An off-centre donor in a parabolic well and a perpendicular magnetic field

The confinement has ω_z = 0.1, and B = 0.2 lies along z. In effective atomic units and without spin, H = ½(p + A)² + 0.005(z − 1)² − 1/r, with A = (−0.1y, 0.1x, 0). Enclose E, the lowest level with L_z = m = −1, in the 3D continuum.

Bounds, including intermediate ones, are rounded outwards (lower ones down, upper ones up). Gaps and percentages come from the printed numbers.

In this sector H = H₀ − 1/r with H₀ = ½p² + 0.005ρ² + 0.005z² − 0.01z − 0.095, where ρ² = x² + y². Its transverse frequency is 0.1. Its spectrum in the sector starts at E₀ = 2·0.1 + 0.5·0.1 − 0.1 = 0.15.

Dropping the harmonic terms leaves the Coulomb level n = 2, so E ≥ −1/8 − 0.1. By the diamagnetic inequality, 0.498(p + A)² − 1/r ≥ −0.5/0.996. The rest of H is at least 0.0035, so E ≥ −0.4986. The tangent 0.005ρ² ≥ 0.0526 − 0.13875/ρ² turns |m| = 1 into 0.85 and n into 1.85, so dropping the well in z, E ≥ −0.1935. Giving 0.36p² to the attraction puts its level n = 2 at −0.125/0.72. Then H₀ − 0.36p² starts at 0.25·√0.28 − 0.1 ≥ 0.0322. Together, E ≥ −0.1415. From above, the trial function r e^(−λr) with nℓ = 2p has ⟨H⟩ = 0.5λ² − 0.5λ − 0.095 + 0.0375/λ², and λ = 0.71 gives E ≤ −0.1235.

To prove E ≥ ε, show that H − ε has no negative eigenvalue. For a share t of the kinetic energy, write H − ε = [t(p² + λ²)/2 − 1/r] + W. The bracket is diagonal in the Sturmians, which are Coulomb functions with the common exponent λ and ⟨1/r⟩ = 1. Its entries are tλn − 1, with n = radial nodes + ℓ + 1, so only the first few are negative. If W ≥ 0, then W ≥ WP(PWP)⁻¹PW for any projector P (Aronszajn), and with P on a few Sturmians that leaves a finite matrix. For one function φ, with w = ⟨s, Wφ⟩ on each Sturmian s, the determinant changes sign, so that one negative eigenvalue is lifted, if ⟨φ, Wφ⟩ + Σw²/(tλn − 1) < 0. Sturmians left out of a table have w = 0.

Take t = 0.5957, λ = 0.8 and ε = −0.1318. Then H₀ − 0.29785p² starts at 0.25·√0.4043 − 0.1 ≥ 0.058961. That is at least ε + tλ²/2 = 0.058824, so W ≥ 0. For the single Sturmian φ with nℓ = 2p,
  Wφ = [0.64688/r − 0.2832 + 0.005ρ² + 0.005z² − 0.01z]φ.
The table has each operator's element between s and φ at λ = 1. By scaling, w is their sum with the weights −0.2832/0.8 = −0.354, 0.005/0.8³ ≈ 0.0097656, 0.005/0.8³ ≈ 0.0097656 and −0.01/0.8² = −0.015625, plus 0.64688 for s = φ.
s (nℓ) | overlap | ρ² | z² | z | w | tλn − 1 | w²/(tλn − 1)
2p | 2 | 12 | 3 | 0 | 0.085364 | −0.04688 | −0.15544
3p | −1 | −18 | −9/2 | 0 | 0.13427 | 0.42968 | 0.041958
3d | 0 | 0 | 0 | 3 | −0.046875 | 0.42968 | 0.0051137
4p | 0 | 18√10/5 | 9√10/10 | 0 | 0.13897 | 0.90624 | 0.021311
4d | 0 | 0 | 0 | −√6/2 | 0.019137 | 0.90624 | 4.04e-4
4f | 0 | −8√15/5 | 8√15/5 | 0 | 0 | 0.90624 | 0
5p | 0 | −6√5/5 | −3√5/10 | 0 | −0.032755 | 1.3828 | 7.76e-4
5f | 0 | 2√30/5 | −2√30/5 | 0 | 0 | 1.3828 | 0
The last column and ⟨φ, Wφ⟩ = 0.085364 add up to −5.1e-4 < 0. That lifts the bracket's only negative entry, so E ≥ −0.1318.

Now P takes all Sturmians with n ≤ N. The upper bound is Rayleigh–Ritz's in the same shells, with its own λ, and both are checked in interval arithmetic.
N | functions | λ | t | lower | upper | gap/binding | seconds, given λ
2 | 1 | 0.8 | 0.5957 | −0.13174 | −0.1234 | 0.030 | 0.02
3 | 3 | 1 | 0.4377 | −0.13141 | −0.1295 | 0.0068 | 0.02
4 | 6 | 1.2 | 0.328 | −0.13127 | −0.13075 | 0.0018 | 0.01
6 | 15 | 1.2 | 0.3279 | −0.1311367 | −0.131113 | 8.4e-5 | 0.02
8 | 28 | 1 | 0.4373 | −0.13113370 | −0.1311320 | 6.0e-6 | 0.03
11 | 55 | 1 | 0.4373 | −0.131133042 | −0.131133015 | 9.6e-8 | 0.05
The binding energy obeys 0.281133015 ≤ E₀ − E ≤ 0.281133042, and relative gaps use its lower end. The earlier lower bounds fall short of the best upper one by 33% (free atom), 131% (diamagnetic inequality), 22% (tangent), 3.7% (shared kinetic energy) and 0.24% (one-function projection). For a host like InAs (mass 0.023, permittivity 15) the energy unit is 2.78 meV, so this level lies about 0.782 meV below E₀ at 0.111 T.

Perturbation theory from −1/8 adds 0.055 at first order, and −0.264 (ℓ = 1) and −0.0078 (ℓ = 2) at second order. Its total, −0.342, is below the best lower bound by 75% of the binding energy.

Keeping only the lowest angular momenta, at N = 6 and the same λ, with t searched afresh:
max ℓ | its weight in ψ at N = 11 (uncertified) | lower | upper
1 | 0.9912 | −0.13160 | −0.1295
2 | 0.0087 | −0.1311380 | −0.131098
3 | 4.9e-5 | −0.1311369 | −0.131113
4 | 2.1e-7 | −0.1311367 | −0.131113

The best Ritz function's moments (uncertified), with the first trial's in brackets, are ⟨1/r⟩ ≈ 0.342 (0.355), ⟨ρ²⟩ ≈ 11.1 (11.9), ⟨z²⟩ ≈ 2.89 (2.98) and ⟨z⟩ ≈ 0.311 (0).

Other levels, bounded the same way:
sector | level | lower | upper | level − E ≥ | ≤
m = 0 | 1 | −0.48087 | −0.48086 | −0.34974 | −0.34972
m = −2 | 1 | −0.05576 | −0.05574 | 0.07537 | 0.07540
m = −3 | 1 | −0.02077 | −0.02076 | 0.11036 | 0.11038

The sector's lowest level of H + gz is concave in g, and its slope is the mean ⟨z⟩. So the chords between lower bounds at ±g and E ≤ −0.131133015 enclose that mean.
g | lower at g | lower at −g | mean ≥ | ≤
0.003 | −0.130341225 | −0.132211895 | 0.263 | 0.360
0.0003 | −0.131041043 | −0.131227913 | 0.3065 | 0.3164
0.00003 | −0.131123715 | −0.131142403 | 0.3100 | 0.3130